Seven strictly correlated dipoles in a Gaussian dot with a super-Gaussian core

In the continuous plane, seven dipoles have a density ρ that is the sum of a part ∝ exp(−r³), holding 4, and a part ∝ exp(−r²/25), holding 3. Pairs at distance d repel with w = 1/d³. V is the least mean repulsion of any plan, a joint distribution of the 7 positions with density ρ.

Bounds on V are rounded outwards (lower ones down, upper ones up), and percentages come from the printed numbers unless stated otherwise.

A first bound uses only ∫r²ρ ≈ 4·0.659 + 3·25 ≈ 77.6. As Σ_{i<j} d² = 7Σ|r_i|² − |Σr_i|², the mean d² of the 21 pairs is at most (1/3)·77.6 ≈ 25.9, and since w is falling and convex in d², V is at least 21 times w at that d²: V ≥ 0.15.

Upper bounds. The mean number N(r) within r is 1, 2, … at r = 0.479, 0.709, 0.941, 1.32, 3.18, 5.24. Cut ρ into 1400 thin annuli of equal weight, deal them into 200 equally likely configurations, optimize each one's angles and rotate it at random. Placing dipoles at N(r) = t, 1 + t, 2 + t, … for 0 < t < 1 gives V ≤ 6.1838, the zigzag t, 2 − t, 2 + t, 4 − t, 4 + t, … gives 5.6096, and annealing the deal gives 5.5216 (4 s).

Lower bounds. Suppose w ≥ g = u(r) + u(r′) + Σ_{l≤L} K_l(r, r′) cos lθ at all radii and mutual angles θ, where each kernel K_l is positive semidefinite. Summed over all pairs and self-pairs, its term is a sum of squared multipole moments, which average at least those of ρ (zero for l > 0). So V ≥ 6∫ρu + ½∬ρρK₀ − ½Σ∫ρK_l(r, r). A semidefinite program finds g in 18 radial splines, and interval arithmetic checks it everywhere, lowering it slightly where needed. Gaps to the best plan are relative to its repulsion:
L | unknowns | V ≥ | gap | time | g at r = r′ = 1.1
0 | 171 | 3.2518 | 41% | 5 s | 0.094
1 | 342 | 5.1831 | 6.1% | 8 s | 0.239 + 0.199 cos θ
2 | 513 | 5.5081 | 0.24% | 9 s | 0.371 + 0.384 cos θ + 0.107 cos 2θ
3 | 684 | 5.5095 | 0.22% | 13 s | 0.378 + 0.390 cos θ + 0.114 cos 2θ + 0.008 cos 3θ
4 | 855 | no gain | 0.22% | 14 s | 0.377 + 0.389 cos θ + 0.113 cos 2θ + 0.006 cos 3θ
Terms of g under 0.0005 in size are left out.

So 5.5095 ≤ V ≤ 5.5216. What follows is uncertified. In the best plan, multipole fluctuations account for 13% of the unrounded gap (l = 0), 8% (l = 1), 6% (l = 2) and 3% (l = 3). The rest is any other l, w − g on the plan's pairs, and discretization.

The bound's derivative approximates the Kantorovich potential v = δV/δρ; a trap −v would balance the repulsion. The last three columns are averages over the best plan, for a dipole at r and for the count within r:
r | N(r) | ρ | v − v(8.2) | outward force | distance to nearest neighbour | count's variance
0.21 | 0.20 | 1.4 | 7.35 | 5.1 | 0.90 | 0.16
0.37 | 0.61 | 1.4 | 6.40 | 6.6 | 0.91 | 0.24
0.54 | 1.25 | 1.2 | 5.25 | 6.7 | 0.92 | 0.19
0.68 | 1.87 | 1.1 | 4.31 | 6.6 | 0.93 | 0.36
0.83 | 2.55 | 0.83 | 3.38 | 5.9 | 0.93 | 0.36
0.99 | 3.18 | 0.57 | 2.55 | 4.6 | 1.0 | 0.15
1.2 | 3.78 | 0.29 | 1.74 | 3.1 | 1.1 | 0.31
2.1 | 4.49 | 0.032 | 0.418 | 0.54 | 1.8 | 0.25
3.4 | 5.11 | 0.024 | 0.109 | 0.091 | 3.0 | 0.10
4.7 | 5.76 | 0.016 | 0.0405 | 0.030 | 4.1 | 0.18
6.3 | 6.39 | 0.0078 | 0.0120 | 0.011 | 5.4 | 0.24
8.2 | 6.80 | 0.0026 | 0 | 0.0038 | 7.0 | 0.16

How closely the rounded series for g follow w at r = r′ = 1.1:
θ | w | L = 1 | L = 2 | L = 3
15° | 42.232 | 0.431 | 0.835 | 0.859
30° | 5.417 | 0.411 | 0.757 | 0.773
45° | 1.676 | 0.380 | 0.643 | 0.648
60° | 0.751 | 0.339 | 0.510 | 0.508
75° | 0.416 | 0.291 | 0.378 | 0.375
90° | 0.266 | 0.239 | 0.264 | 0.264
105° | 0.188 | 0.187 | 0.179 | 0.184
120° | 0.145 | 0.140 | 0.126 | 0.134
150° | 0.104 | 0.067 | 0.092 | 0.097
180° | 0.094 | 0.040 | 0.094 | 0.094

Each program's dual is a relaxed pair distribution. In any plan 7 + 2⟨Σ_{i<j} cos lθ⟩ is a mean square, but these distributions need to keep it nonnegative only for l ≤ L:
l | L = 1 | L = 2 | L = 3 | plan
1 | 0.3 | 0.4 | 0.4 | 0.5
2 | −25 | 1.4 | 0.9 | 0.9
3 | 19 | −6 | 2.1 | 3
4 | 29 | 24 | 21 | 23
5 | −7 | −5 | −2.7 | 1.3
6 | −0.9 | 16 | 11 | 9

Some of the plan's configurations, as radii and angles from the outermost, with their repulsion before rounding:
6.3 at 0°, 5.1 at 114°, 1.3 at 271°, 0.97 at 180°, 0.95 at 1°, 0.76 at 91°, 0.15 at 269°: repulsion 6.06
5.2 at 0°, 4.9 at 94°, 1.6 at 263°, 1.1 at 166°, 0.80 at 347°, 0.66 at 82°, 0.26 at 238°: repulsion 5.72
6.6 at 0°, 4.1 at 103°, 2.3 at 250°, 1.1 at 348°, 0.81 at 168°, 0.59 at 72°, 0.33 at 270°: repulsion 5.47
10 at 0°, 3.7 at 129°, 1.9 at 258°, 1.5 at 6°, 0.65 at 186°, 0.59 at 81°, 0.40 at 306°: repulsion 5.07
8.2 at 0°, 3.4 at 111°, 2.9 at 245°, 1.3 at 356°, 0.69 at 176°, 0.51 at 70°, 0.45 at 285°: repulsion 5.08